H₅⁴⁺ as a centred square, lowest π state: a lower bound from the local energy, built term by term

An electron moves around these fixed nuclei, with positions (x, y, z) in bohr:
  1: charge 1 at (0, 0, 0)
  2: charge 1 at (6, 0, 0)
  3: charge 1 at (0, 6, 0)
  4: charge 1 at (−6, 0, 0)
  5: charge 1 at (0, −6, 0)
E is the lowest level that is odd in z. In atomic units, without the constant repulsion between the nuclei, H = −∇²/2 + V, where V is the sum over the nuclei of −(charge)/(distance from the nucleus). The lowest such state is χ = z times a positive function, as it has no nodes beyond those that its symmetry forces. Since ∇²χ = 0, ∇²(χf) = χΔf, where Δf = ∇²f + 2∇χ·∇f/χ.
A variational calculation with many Gaussians gives E ≈ −0.7272 (computed). The task is to prove a lower bound without a basis set.

Terms that are alike share a coefficient, and are written as sums:
  Σ is over all the nuclei
  Σ_A is over nucleus 1
  Σ_B is over nuclei 2, 3, 4 and 5
  Σ_K is over the pairs (1, 2), (1, 3), (1, 4) and (1, 5), 6.0 apart
  Σ_L is over the pairs (2, 3), (2, 5), (3, 4) and (4, 5), 8.5 apart
  Σ_T is over the triples (1, 2, 3), (1, 2, 5), (1, 3, 4) and (1, 4, 5)
Inside a sum, a, b and d are the electron's distances from the first, second and third nucleus. So |∇a| = 1 and Δa = 4/a, and c = ∇a·∇b is the cosine of the angle between the directions to the two nuclei. Also r² = x² + y² + z².

The local energy of φ = χ exp(−S) is
  W = Hφ/φ = V + ΔS/2 − |∇S|²/2.
For any state ψ of this symmetry, integration by parts gives ⟨ψ|H − W|ψ⟩ = ∫|∇ψ − ψ∇φ/φ|²/2 ≥ 0, so E ≥ inf W (Barta's inequality). Here S must be finite inside the region. It may have cusps, but no kink across a surface, which would add a delta function to W. W is concave in the coefficients of S, so optimizing them is a convex problem with one constraint for each configuration, and only a few constraints are active. Adding a multiple of f to S changes W at the rate Δf/2 − ∇S·∇f. It can raise the best bound by at most its coefficient times the sum of these rates, weighted by the active constraints' Lagrange multipliers. Limits are for ε → 0⁺. Where W diverges, the constraint is that its leading coefficient is not negative, and the rates are those of that coefficient. The rates use the printed coefficients. Multipliers and optimized values are only computed. The multipliers add up to 1, apart from those where W diverges, and negligible ones are left out. “Proved” means that W ≥ the bound was verified for all configurations by interval arithmetic on boxes, with 1/r as a coordinate far away, and with each pole bounded through its coefficient. Proved bounds are rounded down, and the gaps and their percentages come from the bounds and E as printed.

Start with S = α Σ_A(a) + β Σ_B(a), a product of orbitals on all the nuclei. W's poles at the nuclei must not be negative, so α ≥ 1/2 and β ≥ 1/2. But far away all the ∇a are parallel, so |∇S|² tends to at least 25/4, and the best bound is only −25/8. S needs each cusp only near its own nucleus.

Each new term comes from a scan of simple ones, with additive constants sized from the variational calculation. Every candidate in turn is added, with all the coefficients roughly optimized, and one is picked by how close its bound comes to the computed E, with a penalty for a long formula. The other candidates shown are sampled afterwards, favouring those that gain, but leaving out any that beat it or nearly tie. Pairs of the candidates shown are tried too, though some may be skipped. A pair is kept only if it looks clearly better than those tried that include the term picked and have no tiny coefficient. The search also tries dropping a term that it added earlier, or changing any additive constant in it. These tries are reported only when they are adopted.

Round 1. About 120 candidates are tried for a term γf, including these:
  f = ln(2 Σ_A(exp(−0.5a)) + Σ_B(exp(−0.5a))).
  f = ln(0.5 Σ_A(exp(−0.5a)) + Σ_B(exp(−0.5a))).
  f = ln(Σ(1/(5 + a))), for which, with m for the sum, ∇m = Σ((−1/(5 + a)²)∇a), Δm = Σ(2/(5 + a)³ − 4/(a(5 + a)²)) and Δf = Δm/m − |∇m|²/m².
  f = ln(Σ(exp(−a))), for which, with m for the sum, ∇m = Σ((−exp(−a))∇a), Δm = Σ((1 − 4/a) exp(−a)) and Δf = Δm/m − |∇m|²/m².
With all the coefficients optimized again:
  f | best γ | bound
  ln(2 Σ_A(exp(−0.5a)) + Σ_B(exp(−0.5a))) | −0.92 | −0.739
  ln(0.5 Σ_A(exp(−0.5a)) + Σ_B(exp(−0.5a))) | −0.91 | −0.766
  ln(Σ(1/(5 + a))) | −9.8 | −0.787
  ln(Σ(exp(−a))) | −0.39 | −0.785
Keep ln(2 Σ_A(exp(−0.5a)) + Σ_B(exp(−0.5a))), so that S = α Σ_A(a) + β Σ_B(a) + γ ln(2 Σ_A(exp(−0.5a)) + Σ_B(exp(−0.5a))).
With γ = −0.93, β = 0.117 and α = 0.078, E ≥ −0.7398 is proved, which leaves a gap of 0.013 to the computed E.
At the optimum, the active constraints are:
  (1) (1.8, 1.8, 2.5), 3.6 from nucleus 1: multiplier 0.96
  (2) (0, 7.6, 0), 1.6 from nucleus 3: multiplier 0.04
  (3) (ε, 0, 0), on nucleus 1: εW → 2α − 0.909γ − 1 (to three digits), multiplier 0.048

Round 2. About 110 candidates are tried for a term δf, including these:
  f = ln(Σ(1/(2 + a)⁴)), for which, with m for the sum, ∇m = Σ((−4/(2 + a)⁵)∇a), Δm = Σ(20/(2 + a)⁶ − 16/(a(2 + a)⁵)) and Δf = Δm/m − |∇m|²/m².
  f = Σ_L(ln(3 + (a − b)²)), Δf = Σ_L(8(a − b)/(a(3 + (a − b)²)) − 8(a − b)/(b(3 + (a − b)²)) + 4(1 − c)/(3 + (a − b)²) + 8(a − b)²(c − 1)/(3 + (a − b)²)²).
  f = Σ_A(ln(3 + a²)), Δf = Σ_A(10/(3 + a²) − 4a²/(3 + a²)²).
  f = Σ_T(1/(a + b + d)).
  f = ln(0.5 Σ_A(exp(−a)) + Σ_B(exp(−a))).
With all the coefficients optimized again:
  f | rates at (1), (2), (3) | weighted sum | best δ | bound
  ln(Σ(1/(2 + a)⁴)) | 0.13, −0.14, −3.9 | −0.068 | −0.019 | −0.7389
  Σ_L(ln(3 + (a − b)²)) | 0.66, −0.67, 0 | 0.61 | 0.00082 | −0.7392
  Σ_A(ln(3 + a²)) | −0.069, −0.19, 0 | −0.074 | −0.14 | −0.7364
  Σ_T(1/(a + b + d)) | 0.0031, 0.013, −0.056 | 0.00081 | 0.96 | −0.7390
  ln(0.5 Σ_A(exp(−a)) + Σ_B(exp(−a))) | 0.22, −0.29, −2.0 | 0.10 | 0.049 | −0.7353
Keep ln(0.5 Σ_A(exp(−a)) + Σ_B(exp(−a))), so that S = α Σ_A(a) + β Σ_B(a) + γ ln(2 Σ_A(exp(−0.5a)) + Σ_B(exp(−0.5a))) + δ ln(0.5 Σ_A(exp(−a)) + Σ_B(exp(−a))).
With δ = 0.05, γ = −1.04, β = 0.111 and α = 0.077, E ≥ −0.7356 is proved, which leaves a gap of 0.0084.
At the optimum, the active constraints are:
  (1) (0.6, 0.6, 3), 3.1 from nucleus 1: multiplier 0.56
  (2) (0.4, 3, 2.5), 3.9 from nuclei 1 and 3: multiplier 0.41
  (3) (7.4, 0, 0), 1.4 from nucleus 2: multiplier 0.03
  (4) (ε, 0, 0), on nucleus 1: εW → 2α − 0.909γ − 1.96δ − 1 (to three digits), multiplier 0.033

Round 3. About 110 candidates are tried for a term ηf, including these:
  f = Σ_T(abd/(a + b + d)³).
  f = 1/Σ(a), for which, with m for the sum, ∇m = Σ((1)∇a), Δm = Σ(4/a) and Δf = 2|∇m|²/m³ − Δm/m².
  f = Σ_L(ln(10 + ab)), Δf = Σ_L(4a/(b(10 + ab)) + 4b/(a(10 + ab)) + 2c/(10 + ab) − a²/(10 + ab)² − b²/(10 + ab)² − 2abc/(10 + ab)²).
  f = z²/(30 + r²)², Δf = 6/(30 + r²)² − 36z²/(30 + r²)³ + 24r²z²/(30 + r²)⁴.
  f = Σ_L(1/(a² + b²)), Δf = Σ_L(−20/(a² + b²)² + 8a²/(a² + b²)³ + 8b²/(a² + b²)³ + 16abc/(a² + b²)³).
  f = Σ_B(ln(3 + a²)), Δf = Σ_B(10/(3 + a²) − 4a²/(3 + a²)²).
  f = Σ_K(ln(a² + b²)), Δf = Σ_K(20/(a² + b²) − 4a²/(a² + b²)² − 4b²/(a² + b²)² − 8abc/(a² + b²)²).
With all the coefficients optimized again:
  f | rates at (1), (2), (3), (4) | weighted sum | best η | bound
  Σ_T(abd/(a + b + d)³) | −0.0052, −0.0028, 0.0056, 0.17 | 0.0017 | no gain (meaning under about 1% of what is left to gain)
  1/Σ(a) | 0.00037, 0.00023, 0.0015, −0.0035 | 0.00023 | 15 | −0.7330
  Σ_L(ln(10 + ab)) | −0.061, 0.032, −0.027, 0 | −0.022 | −0.023 | −0.7350
  z²/(30 + r²)² | −0.0016, −0.000090, 0.00042, 0 | −0.00092 | −4.5 | −0.7345
  Σ_L(1/(a² + b²)) | 0.0014, 0.00034, 0.0036, 0 | 0.0010 | 1.3 | −0.7345
  Σ_B(ln(3 + a²)) | −0.077, 0.036, −0.033, 0 | −0.029 | −0.097 | −0.7346
  Σ_K(ln(a² + b²)) | −0.069, −0.021, −0.59, 0 | −0.065 | −0.036 | −0.7340
Keep 1/Σ(a), so that S = α Σ_A(a) + β Σ_B(a) + γ ln(2 Σ_A(exp(−0.5a)) + Σ_B(exp(−0.5a))) + δ ln(0.5 Σ_A(exp(−a)) + Σ_B(exp(−a))) + η/Σ(a).
With η = 15, δ = 0.06, γ = −1.13, β = 0.1229 and α = 0.0712, E ≥ −0.7332 is proved, which leaves a gap of 0.0060.
At the optimum, the active constraints are:
  (1) (0.94, 0.94, 2.31), 2.7 from nucleus 1: multiplier 0.56
  (2) (3.09, 0.01, 2.25), 3.7 from nucleus 2: multiplier 0.34
  (3) (0, 9, 0), 3.0 from nucleus 3: multiplier 0.1
  (4) (ε, 0, 0), on nucleus 1: εW → 2α − 0.909γ − 1.96δ − 0.00347η − 1 (to three digits), multiplier 0.0093

Round 4. About 100 candidates are tried for a term ζf, including these:
  f = ln(Σ(1/(5 + a²))), for which, with m for the sum, ∇m = Σ((−2a/(5 + a²)²)∇a), Δm = Σ(8a²/(5 + a²)³ − 10/(5 + a²)²) and Δf = Δm/m − |∇m|²/m².
  f = Σ_B(1/(3 + a²)), Δf = Σ_B(8a²/(3 + a²)³ − 10/(3 + a²)²).
  f = x²y²/(30 + r²)³, Δf = 2x²/(30 + r²)³ + 2y²/(30 + r²)³ − 78x²y²/(30 + r²)⁴ + 48r²x²y²/(30 + r²)⁵.
  f = Σ_L(ln(a² + b²)), Δf = Σ_L(20/(a² + b²) − 4a²/(a² + b²)² − 4b²/(a² + b²)² − 8abc/(a² + b²)²).
With all the coefficients optimized again:
  f | rates at (1), (2), (3), (4) | weighted sum | best ζ | bound
  ln(Σ(1/(5 + a²))) | 0.0040, 0.00035, 0.16, 0 | 0.018 | 0.11 | −0.7319
  Σ_B(1/(3 + a²)) | 0.0023, −0.0027, 0.030, 0 | 0.0034 | 0.17 | −0.7327
  x²y²/(30 + r²)³ | 0.000013, 0.00011, 0.000059, 0 | 0.000051 | 5.3 | −0.7329
  Σ_L(ln(a² + b²)) | 0.084, 0.043, −0.51, 0 | 0.011 | 0.036 | −0.7328
Keep ln(Σ(1/(5 + a²))), so that S = α Σ_A(a) + β Σ_B(a) + γ ln(2 Σ_A(exp(−0.5a)) + Σ_B(exp(−0.5a))) + δ ln(0.5 Σ_A(exp(−a)) + Σ_B(exp(−a))) + η/Σ(a) + ζ ln(Σ(1/(5 + a²))).
With ζ = 0.1, η = 11, δ = 0.044, γ = −1.14, β = 0.125 and α = 0.064, E ≥ −0.7322 is proved, which leaves a gap of 0.0050.
At the optimum, the active constraints are:
  (1) (2.9, 0.01, 3.31), 4.4 from nucleus 1: multiplier 0.59
  (2) (1.2, 1.2, 1), 2.0 from nucleus 1: multiplier 0.24
  (3) (2.9, 0.6, 2.2), 3.7 from nucleus 1: multiplier 0.08
  (4) (8.1, 0, 0), 2.1 from nucleus 2: multiplier 0.05
  (5) (0, 0, 1.5), 1.5 from nucleus 1: multiplier 0.04

Round 5. About 90 candidates are tried for a term κf, including these:
  f = Σ_K(ln(30 + (a − b)²)), Δf = Σ_K(8(a − b)/(a(30 + (a − b)²)) − 8(a − b)/(b(30 + (a − b)²)) + 4(1 − c)/(30 + (a − b)²) + 8(a − b)²(c − 1)/(30 + (a − b)²)²).
  f = Σ_K(1/(a² + b²)), Δf = Σ_K(−20/(a² + b²)² + 8a²/(a² + b²)³ + 8b²/(a² + b²)³ + 16abc/(a² + b²)³).
  f = Σ_K(ln(10 + (a − b)²)), Δf = Σ_K(8(a − b)/(a(10 + (a − b)²)) − 8(a − b)/(b(10 + (a − b)²)) + 4(1 − c)/(10 + (a − b)²) + 8(a − b)²(c − 1)/(10 + (a − b)²)²).
  f = Σ_B(1/(3 + a²)).
  f = ln(Σ(1/(2 + a)²)), for which, with m for the sum, ∇m = Σ((−2/(2 + a)³)∇a), Δm = Σ(6/(2 + a)⁴ − 8/(a(2 + a)³)) and Δf = Δm/m − |∇m|²/m².
One more from the sample is left out, because its weighted sum of rates is unreliable.
With all the coefficients optimized again:
  f | rates at (1), (2), (3), (4), (5) | weighted sum | best κ | bound
  Σ_K(ln(30 + (a − b)²)) | 0.0976, −0.134, 0.0773, −0.0962, −0.391 | 0.011 | 0.088 | −0.7314
  Σ_K(1/(a² + b²)) | 0.00529, −0.0129, −0.000773, 0.00586, −0.00499 | 0.000057 | no gain
  Σ_K(ln(10 + (a − b)²)) | 0.22, −0.31, 0.22, −0.11, −0.74 | 0.038 | 0.012 | −0.7317
  Σ_B(1/(3 + a²)) | 0.0048, −0.0046, −0.0021, 0.030, 0.0011 | 0.0031 | 0.14 | −0.7316
  ln(Σ(1/(2 + a)²)) | 0.054, −0.081, 0.0070, 0.099, −0.17 | 0.011 | 0.017 | −0.7318
Keep Σ_K(ln(30 + (a − b)²)), so that S = α Σ_A(a) + β Σ_B(a) + γ ln(2 Σ_A(exp(−0.5a)) + Σ_B(exp(−0.5a))) + δ ln(0.5 Σ_A(exp(−a)) + Σ_B(exp(−a))) + η/Σ(a) + ζ ln(Σ(1/(5 + a²))) + κ Σ_K(ln(30 + (a − b)²)).
With κ = 0.09, ζ = 0.07, η = 14, δ = 0.035, γ = −1.2, β = 0.107 and α = 0.0973, E ≥ −0.7316 is proved, which leaves a gap of 0.0044.
At the optimum, the active constraints are:
  (1) (2.9, 1.3, 2), 3.8 from nucleus 1: multiplier 0.42
  (2) (2.9, 1.4, 3.1), 4.5 from nucleus 1: multiplier 0.31
  (3) (0, 0, 1.7), 1.7 from nucleus 1: multiplier 0.21
  (4) (9.2, 0, 0), 3.2 from nucleus 2: multiplier 0.05
  (5) (6.8, 5.9, 0), 6.0 from nucleus 2: multiplier 0.01

Round 6. About 80 candidates are tried for a term νf, including these:
  f = ln(2 Σ_A(exp(−a)) + Σ_B(exp(−a))).
  f = Σ_L(1/(a² + b²)).
  f = z²/√(30 + r²), Δf = −9z²/((30 + r²)√(30 + r²)) + 3r²z²/((30 + r²)²√(30 + r²)) + 6/√(30 + r²).
  f = ln(Σ(1/(50 + a²))), for which, with m for the sum, ∇m = Σ((−2a/(50 + a²)²)∇a), Δm = Σ(8a²/(50 + a²)³ − 10/(50 + a²)²) and Δf = Δm/m − |∇m|²/m².
With all the coefficients optimized again:
  f | rates at (1), (2), (3), (4), (5) | weighted sum | best ν | bound
  ln(2 Σ_A(exp(−a)) + Σ_B(exp(−a))) | 0.14, 0.29, −0.55, 0.38, 0.55 | 0.058 | 0.032 | −0.7305
  Σ_L(1/(a² + b²)) | −0.0013, 0.0014, −0.0011, 0.0031, 0.0030 | −0.00016 | no gain
  z²/√(30 + r²) | 0.17, −0.10, 0.12, 0.28, 0.28 | 0.082 | 0.0074 | −0.7310
  ln(Σ(1/(50 + a²))) | −0.011, 0.012, −0.026, 0.068, 0.067 | −0.0023 | −0.42 | −0.7308
Keep ln(2 Σ_A(exp(−a)) + Σ_B(exp(−a))), so that S = α Σ_A(a) + β Σ_B(a) + γ ln(2 Σ_A(exp(−0.5a)) + Σ_B(exp(−0.5a))) + δ ln(0.5 Σ_A(exp(−a)) + Σ_B(exp(−a))) + η/Σ(a) + ζ ln(Σ(1/(5 + a²))) + κ Σ_K(ln(30 + (a − b)²)) + ν ln(2 Σ_A(exp(−a)) + Σ_B(exp(−a))).
With ν = 0.03, κ = 0.11, ζ = 0.15, η = 12, δ = 0.03, γ = −1.304, β = 0.096 and α = 0.121, E ≥ −0.7306 is proved, which leaves a gap of 0.0034.

In all, S = 0.121 Σ_A(a) + 0.096 Σ_B(a) − 1.304 ln(2 Σ_A(exp(−0.5a)) + Σ_B(exp(−0.5a))) + 0.03 ln(0.5 Σ_A(exp(−a)) + Σ_B(exp(−a))) + 12/Σ(a) + 0.15 ln(Σ(1/(5 + a²))) + 0.11 Σ_K(ln(30 + (a − b)²)) + 0.03 ln(2 Σ_A(exp(−a)) + Σ_B(exp(−a)))
gives E ≥ −0.7306. The gap is 0.47% of the binding energy, −E.